Matching powers in a factorization for a sextic potential on the half-line

(a) A particle on the half-line x > 0, with ψ(0) = 0, has H = −d²/dx² + V with V = x⁶/4 + 3x⁵/2 + 15x⁴/4 + 9x³/2 − x²/4 − 23x/4 (ħ²/2m = 1). E₀ is its lowest energy. Choose the factorization so as to cancel as much of V as possible. Does it give E₀ exactly?
(b) As in (a), with V = 9x⁶/4 + 9x⁵/2 + 27x⁴/4 + 9x³/2 − 21x²/4 − 23x/4.

Bounds are rounded outwards (lower ones down, upper ones up). Gaps and percentages come from the rounded numbers as printed.

(a) Writing ψ = xf(x) makes f a radial function in 3 dimensions, with ∇²f = f″ + 2f′/x and weight x².

For real W(x), integrating ‖f′ + Wf‖² by parts gives H = A†A + U, with A = d/dx + W and U = V + div W − W², where div W = W′ + 2W/x (it is enough to treat f that vanish near x = 0). As A†A ≥ 0, E₀ ≥ inf U, and a number lies under U if the difference can be written with no negative term. Take W = ax³ + bx² + kx, and cancel the coefficients in U of
  x⁶: 1/4 − a² = 0, take a = 1/2
  x⁵: 3/2 − 2ab = 3/2 − b = 0, so b = 3/2
  x⁴: −2ak − b² + 15/4 = 3/2 − k = 0, so k = 3/2

With W = x³/2 + 3x²/2 + 3x/2,
  div W = 5x²/2 + 6x + 9/2 and W² = x⁶/4 + 3x⁵/2 + 15x⁴/4 + 9x³/2 + 9x²/4
  U = x/4 + 9/2
  U − 9/2 = x/4 ≥ 0
so E₀ ≥ 9/2 = 4.5, though not with equality, as U isn't constant.

It pays to cancel less. For W = x³/2 + 29x²/20 + 31x/20,
  div W = 5x²/2 + 29x/5 + 93/20 and W² = x⁶/4 + 29x⁵/20 + 1461x⁴/400 + 899x³/200 + 961x²/400
  U = x⁵/20 + 39x⁴/400 + x³/200 − 61x²/400 + x/20 + 93/20
  U − 139/30 = (x − 2/3)²(x³/20 + 197x²/1200 + 121x/600 + 3/80) + 4x²/675 + 7x/675 ≥ 0
so E₀ ≥ 139/30 > 4.633.

Upper bound. The mean energy of any trial state is at least E₀. The state f = e^(−a²x²/2) has ⟨xⁿ⁺²⟩/⟨xⁿ⟩ = (n + 3)/(2a²) and ⟨x⟩ = 2/(√π·a), and kinetic energy 3a²/2. So ⟨H⟩ = 3a²/2 + 105/(32a⁶) + 18/(√π·a⁵) + 225/(16a⁴) + 18/(√π·a³) − 3/(8a²) − 23/(2√π·a), which has a minimum near a = 1.81, and a = 7/4 gives E₀ ≤ 147/32 + 1920/16807 + 18432/(16807√π) + 3600/2401 + 1152/(343√π) − 6/49 − 46/(7√π) < 4.892.

So 4.633 ≤ E₀ ≤ 4.892, a gap of 3.8% of the zero-point energy (6.75). Numerically (uncertified) E₀ ≈ 4.6621. On the same scale the lower bounds 4.500 and 4.633 miss it by 2.4% and 0.43%, and the upper by 3.4%.

(b) Take W = ax³ + bx² + kx, and cancel the coefficients in U of
  x⁶: 9/4 − a² = 0, take a = 3/2
  x⁵: 9/2 − 2ab = 9/2 − 3b = 0, so b = 3/2
  x⁴: −2ak − b² + 27/4 = 9/2 − 3k = 0, so k = 3/2

With W = 3x³/2 + 3x²/2 + 3x/2,
  div W = 15x²/2 + 6x + 9/2 and W² = 9x⁶/4 + 9x⁵/2 + 27x⁴/4 + 9x³/2 + 9x²/4
  U = x/4 + 9/2
  U − 9/2 = x/4 ≥ 0
so E₀ ≥ 9/2 = 4.5, though not with equality, as U isn't constant.

Upper bound. The state f = e^(−a²x²/2) has ⟨xⁿ⁺²⟩/⟨xⁿ⟩ = (n + 3)/(2a²) and ⟨x⟩ = 2/(√π·a), and kinetic energy 3a²/2. So ⟨H⟩ = 3a²/2 + 945/(32a⁶) + 54/(√π·a⁵) + 405/(16a⁴) + 18/(√π·a³) − 63/(8a²) − 23/(2√π·a), which has a minimum near a = 1.97, and a = 2 gives E₀ ≤ 6 + 945/2048 + 27/(16√π) + 405/256 + 9/(4√π) − 63/32 − 23/(4√π) < 5.06.

So 4.50 ≤ E₀ ≤ 5.06, a gap of 7.2% of the zero-point energy (7.75). Numerically (uncertified) E₀ ≈ 4.651. On the same scale the lower bound misses it by 1.9%, and the upper by 5.3%.